A Delsarte–Yudin test of a set of 6 × 6 product states as a ground state of −r on ℂP³

N = 36 pure states of a system with 4 levels act as classical particles. Unit vectors x and y have the distance r = √(1 − |⟨x,y⟩|²). The energy E sums −r over all 630 pairs, and E₀ is its minimum. The candidate is the products of one each of a qubit's 6 Pauli eigenstates and a qubit's 6 Pauli eigenstates.

Bounds are rounded outwards (lower ones down, upper ones up). Unlike other decimals, differences from a bound (also as percentages) use its printed value, and shares of the slack are rounded so that they add up.

Squared overlaps multiply. Within the factors they are 1 (×1), 1/2 (×4), 0 (×1); 1 (×1), 1/2 (×4), 0 (×1).

With t = |⟨x,y⟩|², a pair has f(t) = −(1 − t)^(1/2). The zonal polynomials of ℂP³ are P₁ = (4t − 1)/3, P₂ = (15t² − 10t + 1)/6, P₃ = (56t³ − 63t² + 18t − 1)/10, P₄ = (210t⁴ − 336t³ + 168t² − 28t + 1)/15, … Decimals are calculated from unrounded values, and then rounded.
t | partners n | f | P₁ | P₂ | P₃ | P₄
0 | 11 | −1 | −1/3 | 1/6 | −1/10 | 1/15
1/4 | 16 | −0.8660254 | 0 | −3/32 | 7/160 | 3/640
1/2 | 8 | −0.7071068 | 1/3 | −1/24 | −3/40 | 1/120
So E/N = ½ Σ n f = −15.25663. The candidate's structure factors S_k = 1 + Σ n P_k are S₁ = 0, S₂ = 1, S₃ = 0, S₄ = 15/8, so it's a 1-design. Any configuration's S_k are sums of squares, and for h = Σ c_k P_k,
2E/N = 36c₀ − h(1) + Σ n (f − h) + Σ_(k≥1) c_k S_k.
A bound needs h ≤ f and c₁, c₂, … ≥ 0.

Interpolating f at its own 0, 1/4, 1/4, 1/2, 1/2 gives Newton coefficients −1, 0.5358984, 0.1658075, 0.1349787, 0.1495008, and h = −0.8573982 + 0.4735447 P₁ + 0.1112803 P₂ + 0.04012129 P₃ + 0.01067863 P₄. It proves E₀/N ≥ −15.3223, and misses the candidate by (c₂S₂ + c₄S₄)/2 ≈ 0.0657.

In an ideal 2-design, the 35 partners would have Σt = 8, Σt² = 13/5. Radau quadrature puts them at 0 and the root of 40t − 13, with weights 10.38, 24.62. The divided differences of f at 0, 13/40, 13/40 are
order 0: −1, −0.8215838, −0.8215838
order 1: 0.5489728, 0.6085806
order 2: 0.1834086
Newton's products expand as
t = 1/4 + (3/4) P₁
t(t − 13/40) = 3/160 + (41/160) P₁ + (2/5) P₂
So h = −0.8593179 + 0.4587281 P₁ + 0.07336346 P₂. The slack f − h = t(t − 13/40)² f⁽³⁾(ξ)/6 is nonnegative, like every derivative of f. Hence E₀/N ≥ (36c₀ − h(1))/2 ≈ (36 × (−0.8593179) − (−0.327226))/2, and
−15.3042 ≤ E₀/N ≤ −15.2566.

These bounds differ by 0.0476, which is 19% of the 0.257 saved over random positions. Of the slack, 2.9% comes from t = 1/4, 19.9% from t = 1/2 and 77.2% from S₂. The candidate is not a ground state: numerical descent reaches a verified E/N ≤ −15.3017, which is below the candidate's E/N by 0.0451, or 95% of the gap. So −15.3042 ≤ E₀/N ≤ −15.3017.

Lower degrees give −15.38 (degree 1, contacts at 0.229).